One biased qubit and two modes with transverse coupling

With Pauli matrices X, Y, Z and untruncated oscillators a and b, in units of a's quantum,
H = 0.5X + 0.25Z + a†a + 1.5b†b + 0.4X(a + a†) + 0.8X(b + b†).
Bound the ground energy E from below, by sums of squares and by constraints on the ground state's moments.

Bounds are rounded outwards (lower ones down, upper ones up). Gaps and percentages come from the printed numbers, unless stated otherwise.

H is real. A Ritz state with up to 8 quanta gives E ≤ −1.11280219, which is S ≈ 0.554 below the uncoupled level at −0.559. Dropping the squares A†A with A = 0.4X + a and 1.5A†A with A = (8/15)X + b leaves −44/75 + 0.5X + 0.25Z, so E ≥ −1.1457, a gap of 0.059 S.

Any other squares A†A may be dropped too, if what remains acts on the qubit alone. Letting A combine a, a†, b, b† and qubit operators of the same symmetry gives −1.1172, closing 87% of that gap. Further terms in A, the best pair first, with the runners-up in brackets:
Zb and Zb†: −1.1165, 89% closed (in their place, the pair with Xb would reach about −1.1168 and that with Za −1.1170).
iYb and iYb†: −1.11374, 97% closed (in their place, the pair with Xa would reach about −1.11480 and that with Za −1.11575).

Allowing every A that is linear in the oscillators is the same as minimizing ⟨H⟩ over moments of degree 2 with all ⟨A†A⟩ ≥ 0, and gives −1.11296. An eigenstate also has ⟨[H, O]⟩ = 0, which that optimum violates. Of the most violated cases, these four gain most, with shares from unrounded bounds:
[H, Zb] = −0.8iY − iYb − 1.5Zb − 0.8i(Yab + Ya†b) − 1.6i(Yb² + Yb†b) has the mean 0.0069. Imposed alone, it closes 5.9% of what is left.
[H, Za] = −0.4iY − iYa − Za − 0.8i(Ya² + Ya†a) − 1.6i(Yab + Yb†a) has the mean 0.0044. Imposed alone, it closes 2.8% of what is left.
[H, iYb] = −0.8Z + 0.5Xb − 1.5iYb − Zb − 0.8(Zab + Za†b) − 1.6(Zb² + Zb†b) has the mean 0.0069. Imposed alone, it closes 2.5% of what is left.
[H, iYa] = −0.4Z + 0.5Xa − iYa − Za − 0.8(Za² + Za†a) − 1.6(Zab + Zb†a) has the mean 0.0045. Imposed alone, it closes 1.6% of what is left.
A ground state has ⟨O†[H, O]⟩ ≥ 0 as well, since O cannot lower its energy. The cases that limit the fourth moments are
O = a²: ⟨0.8Xa†²a + 2a†²a²⟩ ≤ 0.
O = ab: ⟨0.8Xa†b†a + 0.4Xa†b†b + 2.5a†b†ab⟩ ≤ 0.
O = b²: ⟨1.6Xb†²b + 3b†²b²⟩ ≤ 0.

In the table O runs over the products whose commutator fits the degree, and ⟨Oᵢ†[H, Oⱼ]⟩ is a positive matrix.
constraints | moments | lower bound | gap/S | time
degree 2: squares | 32 | −1.11296 | 2.8e-4 | 10 ms
and [H, O] | 32 | −1.112891 | 1.6e-4 | 10 ms
and O†[H, O] | 32 | −1.112891 | 1.6e-4 | 30 ms
degree 4: squares alone | 145 | −1.11296 | 2.8e-4 | 70 ms
and O†[H, O] for O = a², ab, b² | 145 | −1.1128109 | 1.6e-5 | 70 ms
and [H, O] | 145 | −1.1128054 | 5.8e-6 | 80 ms
and O†[H, O] | 145 | −1.11280221 | 3.6e-8 | 0.2 s
Squares of degree 4 alone gain nothing, as their quartic terms cannot cancel. The solver's residuals are bounded with the ground state's ‖aᵏψ‖ ≤ 0.4ᵏ and ‖bᵏψ‖ ≤ (8/15)ᵏ, which follow from taking those powers for O. Maximizing ⟨H⟩ under the last row's constraints gives E ≤ −1.1128022 with no trial state, which beats the Ritz bound that the gaps are taken from.

With ⟨H⟩ held below the Ritz bound, the sixth row encloses these moments of the equal mixture of ground states:
moment | first row's optimum (uncertified) | proved
⟨X⟩ | −0.968 | [−0.9690, −0.9688]
⟨Z⟩ | −0.208 | [−0.2073, −0.2072]
⟨Xa⟩ | −0.386 | [−0.3858, −0.3856]
⟨Xb⟩ | −0.518 | [−0.5174, −0.5173]
⟨a²⟩ | 0.154 | [0.1542, 0.1543]
⟨a†a⟩ | 0.152 | [0.1520, 0.1521]
⟨b†b⟩ | 0.272 | [0.2718, 0.2719]